Frustrated array of π junctions on the hyperkagome lattice: moment bootstrap

On the infinite hyperkagome lattice (corner-sharing triangles in three dimensions), each site has a phase θ and an integer charge n = −i∂/∂θ. A site has 4 neighbours. With θ_ij = θ_i − θ_j,
H = ½ Σ n_i² + ½ Σ_⟨ij⟩ cos θ_ij.
Bound the ground-state energy per site, e.

Bounds and proved ranges are rounded outwards (lower ends down, upper ends up). Gaps come from the rounded bounds.

A first lower bound is an uncertainty relation. Let C + iS = −½ Σ_j exp i(θ − θ_j) around a site, so that C² + S² ≤ 4. For A = n − i(0.4)S, A†A ≥ 0 reads n² ≥ 0.4C − 0.16S². A site's energy is at least ½n² − ½C ≥ 0.08C² − 0.3C − 0.32, so e ≥ −0.60125.

Trial states give the upper bounds −0.0747 from a mean-field product with |⟨exp iθ⟩| = 0.68; −0.0985 from a product of clusters of 4 sites.

The bootstrap works with the moments of a large periodic lattice's ground state, which stays a ground state when averaged over the space group, complex conjugation, the global phase and (θ, n) → (−θ, −n). Let 1 be a neighbour of site 0, with a prime for another such neighbour, and average over the choices. Products are Weyl-ordered. Then
e = ½⟨n²⟩ + ⟨cos(θ₀ − θ₁)⟩.
Minimizing this under constraints that the ground state obeys gives a lower bound. For any operators O, the matrix ⟨O†O′⟩ is positive (positivity), and ⟨[H, O]⟩ = 0 (stationarity). As no O can lower the energy, the matrix G(O, O′) = ½⟨O†[H, O′] + O′†[H, O]⟩ is positive too (stability). For example,
⟨[H, n₀ exp i(θ₀ − θ₁)]⟩ = 1/4 + ¾⟨cos(θ₁ − θ₁′)⟩ − ⟨n₀n₁ cos(θ₀ − θ₁)⟩ + ⟨n₀² cos(θ₀ − θ₁)⟩ − ¼⟨cos(2θ₀ − 2θ₁)⟩ − ¾⟨cos(2θ₀ − θ₁ − θ₁′)⟩ = 0
G(n, n) = −⟨cos(θ₀ − θ₁)⟩
G(exp(iθ), exp(iθ)) = 1/2
G(n exp(iθ), n exp(iθ)) = 1/8 + (3/2)⟨n²⟩ − ⟨cos(θ₀ − θ₁)⟩
G(exp(iθ), n exp(iθ)) = 1/4 + ⟨n²⟩

The first rung is positivity for the operators 1, n₀, and n_j and exp ±iθ_0j for the 4 neighbours j of site 0. Later rungs add stationarity and stability, which grow with the moments in use, and these groups of operators (not counting any that the first rung has):
phases (29 operators): exp iθ within three steps
far (28 operators): n and exp iθ_ij on bonds with an end within one step
two-step (28 operators): exp iθ_ik for two-step paths ijk that contain site 0
doubles (44 operators): exp 2iθ_ij on bonds at site 0, and exp ±i(θ_ji + θ_jk) for paths ijk that contain site 0
kicks (26 operators): exp iθ_i times 1, n_i, n_j or exp iθ_ij on the same bonds
currents (16 operators): n_i exp ±iθ_ij there
Each dual certificate is checked in interval arithmetic. Its residual is controlled by a priori bounds from ⟨n²⟩ ≤ 2.1, which holds because e is at most the energy of n = 0.

Each row keeps the earlier constraints. Where there was a choice, the first column shows the gap that each candidate would leave, and the best was taken. Gaps to −0.0985 are relative to the best trial state's gain over the state n = 0, which is 0.0985.
gap if added | added | moments | largest matrix | e ≥ | gap | seconds (other candidates excluded)
– | first rung | 11 | 14 | −0.2594 | 163% | 0.02
phases 163%, far 155%, two-step 135%, doubles 112%, kicks 109%, currents 110%, stationarity 163%, stability 163% | kicks | 33 | 26 | −0.2056 | 109% | 0.03
phases 108%, far 101%, two-step 101%, doubles 98%, currents 109%, stationarity 108%, stability 109% | doubles | 128 | 58 | −0.1952 | 98% | 0.09
phases 97%, far 95%, two-step 91%, currents 87%, stationarity 97%, stability 98% | currents | 139 | 74 | −0.1839 | 87% | 0.1
phases 85%, far 81%, two-step 78%, stationarity 86%, stability 86% | two-step | 252 | 102 | −0.1758 | 78% | 0.3
phases 78%, far 77%, stationarity 78%, stability 78% | far | 339 | 126 | −0.1746 | 77% | 0.5
phases 77%, stationarity 77%, stability 77% | stationarity | 339 | 126 | −0.1740 | 77% | 0.5
phases 77%, stability 76% | stability | 642 | 126 | −0.1730 | 76% | 2
– | phases | 841 | 126 | −0.1729 | 76% | 2
The last rung has 85 stationarity equations. Its gap is 82% without currents, 81% without doubles, 78% without two-step, 77% without stationarity, 77% without far, 77% without stability and still 76% without kicks or without phases.

Some optimal moments of the first and last rungs follow. They are uncertified, and quantities at an optimum use their unrounded values. Extremizing a moment on the last rung, with the energy held below the best trial state's, proves a range for it. A dash marks a first-rung moment that isn't in e.
moment | first rung | last rung | proved range
⟨n²⟩ | 0.17 | 0.21 | 0.11 to 0.46
⟨cos(θ₀ − θ₁)⟩ | −0.35 | −0.28 | −0.33 to −0.15
⟨n₀n₁⟩ | – | −0.05 | −0.15 to 0.11
⟨cos(2θ₀ − 2θ₁)⟩ | – | −0.02 | −0.12 to 0.17
At the last optimum, G(exp(iθ), n exp(iθ))² ≤ G(exp(iθ), exp(iθ)) G(n exp(iθ), n exp(iθ)) reads 0.461² ≤ 0.500 × 0.720. In all, −0.1729 ≤ e ≤ −0.0985. Fitted to the last rung's moments, the operator A ≈ n₀ + 0.37i Σ_j sin θ_0j + 0.029i Σ_j sin 2θ_0j has ⟨A†A⟩ = 0.0051 before rounding, against 0.21 for its first term alone, so its square is a nearly tight constraint.

With kicks, doubles, currents, two-step and far added, at other Josephson couplings:
factor | e ≥ | trial state's e | ⟨n²⟩
1/4 | −0.0147 | −0.0070 | 0.002 to 0.081
1/2 | −0.055 | −0.025 | 0.007 to 0.25
2 | −0.49 | −0.38 | 0.11 to 0.85
4 | −1.21 | −1.08 | 0.27 to 1.25